The one-dimensional soft-Coulomb model of [He–He–H–H]³⁺

Three electrons on a continuous line repel by w(r) = 1/√(r² + 1), in atomic units. Fixed nuclei of charges 2, 2, 1 and 1 at x = −3.75, −1.25, 1.25 and 3.75 attract each with v(x) = −2/√((x + 3.75)² + 1) − 2/√((x + 1.25)² + 1) − 1/√((x − 1.25)² + 1) − 1/√((x − 3.75)² + 1). E is the lowest doublet, and E′ the lowest quartet. Nuclear repulsion is not included.

Bounds, including those on v, orbital energies and Onsager's cost, are rounded outwards (lower ones down, upper ones up). Gaps and the percentage recovered come from the printed numbers.

Cutting the line at ±10 with Neumann conditions can only lower E, and v ≥ −0.705 outside. With one, two or three electrons out there, their repulsion dropped and the rest bounded as below, the energy is at least −5.257 − 0.705 = −5.962, −2.938 − 2 × 0.705 = −4.348 or −3 × 0.705 = −2.115. So a lower bound for |x| < 10 holds on the whole line, up to −5.962.

At the nuclei, v(−3.75) = −2 − 2/√7.25 − 1/√26 − 1/√57.25 = −3.071, v(−1.25) = −2/√7.25 − 2 − 1/√7.25 − 1/√26 = −3.310, v(1.25) = −2/√26 − 2/√7.25 − 1 − 1/√7.25 = −2.506 and v(3.75) = −2/√57.25 − 2/√26 − 1/√7.25 − 1 = −2.028. Inside the cuts, orbitals 1 to 4 have energies of at least −2.938, −2.535, −2.168, −1.821. Dropping w gives E ≥ −2 × 2.938 − 2.535 = −8.411.

Onsager: w is positive definite, so the three electrons with countercharges 0.9, 1.1, 0.5 and 0.2 at −3.75, −1.25, 1.25 and 3.75 have energy ≥ 0, self-terms included. In place of their repulsion, v becomes −1.1/√((x + 3.75)² + 1) − 0.9/√((x + 1.25)² + 1) − 0.5/√((x − 1.25)² + 1) − 0.8/√((x − 3.75)² + 1), at a cost of ½(3 + 0.9² + 1.1² + 0.5² + 0.2²)w(0) + 1.64w(2.5) + 0.67w(5) + 0.18w(7.5) ≤ 3.420. The new levels inside the cuts give E ≥ −2 × 1.466 − 1.230 − 3.420 = −7.582, recovering 56% of w's effect (about 1.49).

A preliminary trial state gives E ≤ −6.92. Bazley's inequality w ≥ P[P(w + c)⁻¹P]⁻¹P − c holds for any projection P and shift c > 0. If P keeps the orbital products with energy under the cutoff −6.92 + 3c, all others stay at or above −6.92, and a finite matrix gives the bound. Projected singly, the pairs in the orbitals (1,1,2), even or odd under exchange, would trade means for harmonic means:
pair | number | ⟨w⟩ | 1/⟨1/(w + 0.2)⟩ − 0.2
(1,1) even | 1 | 0.682 | 0.616
(1,2) odd | 1.5 | 0.548 − 0.131 ≈ 0.417 | 0.383
(1,2) even | 0.5 | 0.548 + 0.131 ≈ 0.679 | 0.611
First order is about −8.411 + 0.682 + 1.5 × 0.417 + 0.5 × 0.679 ≈ −6.764. The cutoff −6.32 keeps 34 doublets and gives −6.931. The best trial state's main configurations in the first eight orbitals have these uncertified weights.
orbitals | energy | in that matrix's lowest state | in the best trial state
(1,1,2) | −2 × 2.938 − 2.535 = −8.411 | 0.6968 | 0.6810
(1,1,3) | −2 × 2.938 − 2.168 = −8.044 | 0.1174 | 0.1219
(1,2,3) | −2.938 − 2.535 − 2.168 = −7.641 | 0.1071 | 0.1119
(1,1,4) | −2 × 2.938 − 1.821 = −7.697 | 0.0655 | 0.0683
(2,2,3) | −2 × 2.535 − 2.168 = −7.238 | 0.0040 | 0.0047
(1,3,4) | −2.938 − 2.168 − 1.821 = −6.927 | 0.0027 | 0.0032
(2,2,4) | −2 × 2.535 − 1.821 = −6.891 | 0.0017 | 0.0021
all others | – | 0.0048 | 0.0069

Rayleigh–Ritz with walls at ±10 gives upper bounds, and gaps are relative to w's effect, 1.49.
c | cutoff | Neumann states | lower | upper | gap | time
0.2 | −6.32 | 34 | −6.931 | −6.920 | 0.74% | 30 ms
0.5 | −5.42 | 100 | −6.9261 | −6.9233 | 0.19% | 20 ms
1 | −3.92 | 334 | −6.92465 | −6.92400 | 0.044% | 0.10 s
2 | −0.92 | 1336 | −6.924245 | −6.924157 | 0.0059% | 1.0 s
With fewer states, Neumann cuts at ±5 give −7.026 inside but only −7.341 outside, and walls there give −6.830. Neumann cuts at ±7 give −6.926 inside and −6.401 outside, and walls there give −6.923. Altogether −6.924245 ≤ E ≤ −6.924157.

The same method encloses the other state.
state | bound without w (inside the cuts) | main orbitals and weight | lower | upper | minus E
lowest quartet | −7.641 | (1,2,3), 82% | −6.622360 | −6.622343 | [0.301797, 0.301902]

Moving the four nuclei gives:
spacings | nuclear repulsion | that plus E | E′ − E
1.5, 1.5, 1.5 | 7w(1.5) + 4w(3) + 2w(4.5) = 5.5817 | [−2.87419, −2.87373] | [0.74519, 0.74585]
2, 2, 2 | 7w(2) + 4w(4) + 2w(6) = 4.4294 | [−3.17081, −3.17050] | [0.47657, 0.47699]
2.5, 2.5, 2.5 | 7w(2.5) + 4w(5) + 2w(7.5) = 3.6485267 | [−3.275719, −3.275630] | [0.301797, 0.301902]
3, 3, 3 | 7w(3) + 4w(6) + 2w(9) = 3.0921 | [−3.31445, −3.31388] | [0.19438, 0.19506]
4, 4, 4 | 7w(4) + 4w(8) + 2w(12) = 2.3600 | [−3.3628, −3.3613] | [0.11112, 0.11271]
The total falls at each step outwards.